An electron in an orthorhombic nanocrystal with 12 facets

In nm, the crystal is cut out by x ≤ 3, z ≤ 4, x + y ≤ 4 and x + z ≤ 5, with their images under all sign changes. Bound the lowest eigenvalue λ of the continuum −∇² with hard walls, and the confinement energy 38.1λ/m meV for an effective mass of m = 0.25 electron masses.

Bounds are rounded outwards (lower ones down, upper ones up). Gaps, percentages and energies in meV come from the printed bounds.

facet | copies | corners | area | distance from (0, 0, 0) | copies×area/distance
x = 3 | 2 | (3, −1, −2), (3, 1, −2), (3, 1, 2), (3, −1, 2) | 8 | 3 | 16/3
z = 4 | 2 | (−1, −3, 4), (0, −4, 4), (1, −3, 4), (1, 3, 4), (0, 4, 4), (−1, 3, 4) | 14 | 4 | 7
x + y = 4 | 4 | (3, 1, −2), (1, 3, −4), (0, 4, −4), (0, 4, 4), (1, 3, 4), (3, 1, 2) | 20√2 | 2√2 | 40
x + z = 5 | 4 | (3, −1, 2), (3, 1, 2), (1, 3, 4), (1, −3, 4) | 8√2 | 5√2/2 | 64/5

The volume is 16 + 112/3 + 320/3 + 160/3 = 640/3, and a ball of that volume has a lower level (Faber–Krahn), so λ ≥ 0.7183. A trial state that is constant on scaled copies of the surface gives λ ≤ π²Σ(area/distance)/(3×volume) ≈ π²×65.133/(3×213.33), at most 1.005.

The section at height z or −z has the area S = 30 for 0 ≤ z ≤ 2 and 30 + 4z − 2z² for 2 ≤ z ≤ 4. By Faber–Krahn in the plane it costs at least V = (2.4048255…)²π/S, so the lowest level of −f″ + Vf is a lower bound. With each slab's least V, integrate −f″ + Vf = 0.767f downwards from f(4) = 0:

down to z | largest S | V ≥ | −f′/f
3.75 | 16.88 | 1.07 | 4.03
3.5 | 19.50 | 0.931 | 2.03
3.25 | 21.88 | 0.830 | 1.36
3 | 24.00 | 0.757 | 1.01
2.75 | 25.88 | 0.702 | 0.794
2.5 | 27.50 | 0.660 | 0.640
2.25 | 28.88 | 0.629 | 0.522
2 | 30.00 | 0.605 | 0.425
1.75 | 30.00 | 0.605 | 0.348
1.5 | 30.00 | 0.605 | 0.282
1.25 | 30.00 | 0.605 | 0.226
1 | 30.00 | 0.605 | 0.175
0.75 | 30.00 | 0.605 | 0.129
0.5 | 30.00 | 0.605 | 0.086
0.25 | 30.00 | 0.605 | 0.044
0 | 30.00 | 0.605 | 0.0033

With no node and f still growing at the middle, λ ≥ 0.767. Among states even under x → −x, y → −y and z → −z, Liu's Crouzeix–Raviart bound (9829 faces) puts the first two levels above 0.781 and 1.92. Given the second, Lehmann–Goerisch turns each Ritz upper bound into a lower one, here with polynomials on 72 tetrahedra:

degree | functions | lower | upper | gap/upper | time
2 | 98 | 0.816 | 0.836 | 2.4% | 10 ms
3 | 327 | 0.82418 | 0.82489 | 0.086% | 30 ms
4 | 772 | 0.82444 | 0.82459 | 0.018% | 0.1 s
6 | 2598 | 0.824510 | 0.824530 | 0.0024% | 0.4 s

With 0.824510 ≤ λ ≤ 0.824530, the energy is 125.655 to 125.659 meV, of which Faber–Krahn proves 87% and the slices 93%. The lowest level that is odd under x → −x lies in [1.91402, 1.91493], by the same method, so it is 166.03 to 166.19 meV higher. The lowest level that is odd under y → −y lies in [1.71392, 1.71420], by the same method, so it is 135.54 to 135.59 meV higher. The lowest level that is odd under z → −z lies in [1.36588, 1.36623], by the same method, so it is 82.501 to 82.559 meV higher.